Rabi model with a Stark term: which of two sectors lies lower

A doublet (σz = ±1, σ₊ = σ₋† = |↑⟩⟨↓|) couples to an untruncated oscillator a. In units of a's quantum,
H = a†a + 0.1σz − 0.1σz a†a + (a + a†)(σ₊ + σ₋).
E₁ is the lowest energy among the states that H connects to |0,↓⟩ (no quanta), and E₂ the same for |0,↑⟩. Enclose E₂ − E₁.

Bounds are rounded outwards (lower ones down, upper ones up), and pivots are rounded down. Gaps come from the printed numbers.

First sector. aσ₊ annihilates |0,↓⟩, and a†σ₊ and a†σ₋ alternately generate |0,↓⟩, |1,↑⟩, |2,↓⟩, |3,↑⟩, |4,↓⟩, …. In this chain d(n) = ⟨n|H|n⟩ and β(n) = ⟨n−1|H|n⟩², counting sites from 0.
|2j,↓⟩: d(2j) = 2j − 0.1 + 0.1(2j) = 2.2j − 0.1, β(2j) = 2j.
|2j+1,↑⟩: d(2j+1) = (2j+1) + 0.1 − 0.1(2j+1) = 1.8j + 1, β(2j+1) = 2j+1.
Thus d = −0.1, 1, 2.1, 2.8, 4.3, 4.6, 6.5, 6.4, … and β = 0, 1, 2, 3, 4, 5, 6, 7, ….

Second sector. aσ₋ annihilates |0,↑⟩, and a†σ₋ and a†σ₊ alternately generate |0,↑⟩, |1,↓⟩, |2,↑⟩, |3,↓⟩, |4,↑⟩, ….
|2j,↑⟩: d(2j) = 2j + 0.1 − 0.1(2j) = 1.8j + 0.1, β(2j) = 2j.
|2j+1,↓⟩: d(2j+1) = (2j+1) − 0.1 + 0.1(2j+1) = 2.2j + 1, β(2j+1) = 2j+1.
Thus d = 0.1, 1, 1.9, 3.2, 3.7, 5.4, 5.5, 7.6, … and β = 0, 1, 2, 3, 4, 5, 6, 7, ….

In the first sector, ψ = (50, −46, 31, −19, 9, −4, 1) has Σψ² = 6036 and Σdψ² = −250 + 2116 + 2018.1 + 1010.8 + 348.3 + 73.6 + 6.5 = 5323.3, and the links subtract 2(2300√1 + 1426√2 + 589√3 + 171√4 + 36√5 + 4√6) ≥ 11538.2, so ⟨H⟩ ≤ (5323.3 − 11538.2)/6036 ≤ −1.029. For any weight q > 0, a link can lower the energy by at most qψ(n)² + (β/q)ψ(n−1)², by a completed square. So H ≥ diag R, with R(n) = d(n) − q(n) − β(n+1)/q(n+1) and q(0) = 0. In the second sector, q(2j) = 0.8(2j) and q(2j+1) = 0.8(2j+1) give
R(2j) = 1.8j + 0.1 − 0.8(2j) − 1.25 = 0.2j − 1.15,
R(2j+1) = 2.2j + 1 − 0.8(2j+1) − 1.25 = 0.6j − 1.05.
Beyond site 6, R(n) ≥ R(8) = −0.35 ≥ x = −0.978, so there the pivots of H − x, eliminated inwards by p(n) = d(n) − x − β(n+1)/p(n+1), are at least q(n). From q(7) = 5.6, rounding down:
p(6): 6.478 − 7/5.6 → 5.228
p(5): 6.378 − 6/5.228 → 5.23
p(4): 4.678 − 5/5.23 → 3.721
p(3): 4.178 − 4/3.721 → 3.103
p(2): 2.878 − 3/3.103 → 1.911
p(1): 1.978 − 2/1.911 → 0.931
p(0): 1.078 − 1/0.931 → 0.003
All are positive, so E₂ ≥ −0.978 > −1.029 ≥ E₁.

Conversely, for E₂, ψ = (46, −50, 37, −21, 11, −4, 2) has Σψ² = 6567 and Σdψ² = 211.6 + 2500 + 2601.1 + 1411.2 + 447.7 + 86.4 + 22 = 7280, and the links subtract 2(2300√1 + 1850√2 + 777√3 + 231√4 + 44√5 + 8√6) ≥ 13684.1, so ⟨H⟩ ≤ (7280 − 13684.1)/6567 ≤ −0.975. For E₁, q(2j) = 0.8(2j) and q(2j+1) = 0.8(2j+1) give
R(2j) = 2.2j − 0.1 − 0.8(2j) − 1.25 = 0.6j − 1.35,
R(2j+1) = 1.8j + 1 − 0.8(2j+1) − 1.25 = 0.2j − 1.05.
Beyond site 6, R(n) ≥ R(7) = −0.45 ≥ x = −1.032, and from q(7) = 5.6:
p(6): 7.532 − 7/5.6 → 6.282
p(5): 5.632 − 6/6.282 → 4.676
p(4): 5.332 − 5/4.676 → 4.262
p(3): 3.832 − 4/4.262 → 2.893
p(2): 3.132 − 3/2.893 → 2.095
p(1): 2.032 − 2/2.095 → 1.077
p(0): 0.932 − 1/1.077 → 0.003
Hence 0.051 ≤ E₂ − E₁ ≤ −0.975 + 1.032 = 0.057.

With more digits, and the two gaps' sum relative to the splitting of about 0.0540:
last site kept | E₁ | E₂ | both gaps/splitting | decided | time
1 | [−1.18, −0.69] | [−1.10, −0.54] | 19 | no | 6 ms
2 | [−1.08, −0.90] | [−1.05, −0.82] | 7.6 | no | 6 ms
4 | [−1.033, −1.020] | [−0.983, −0.963] | 0.61 | yes | 7 ms
7 | [−1.030352, −1.030273] | [−0.976301, −0.976211] | 0.0031 | yes | 8 ms
9 | [−1.0303284, −1.0303272] | [−0.9762870, −0.9762856] | 4.8e-5 | yes | 6 ms
So 0.0540402 ≤ E₂ − E₁ ≤ 0.0540428 from the last row, against 0.2 without the coupling. The last row's upper states have ⟨a†a⟩ ≈ 0.921 and ⟨σz⟩ ≈ −0.169, against ⟨a†a⟩ ≈ 1.08 and ⟨σz⟩ ≈ 0.107 (uncertified).

With the couplings scaled by λ:
λ | E₂ − E₁
0.25 | [0.187, 0.188]
0.5 | [0.151, 0.152]
0.75 | [0.101, 0.102]
1 | [0.0540, 0.0541]
1.25 | [0.0224, 0.0225]
1.5 | [0.00717, 0.00718]
2 | [0.000328, 0.000329]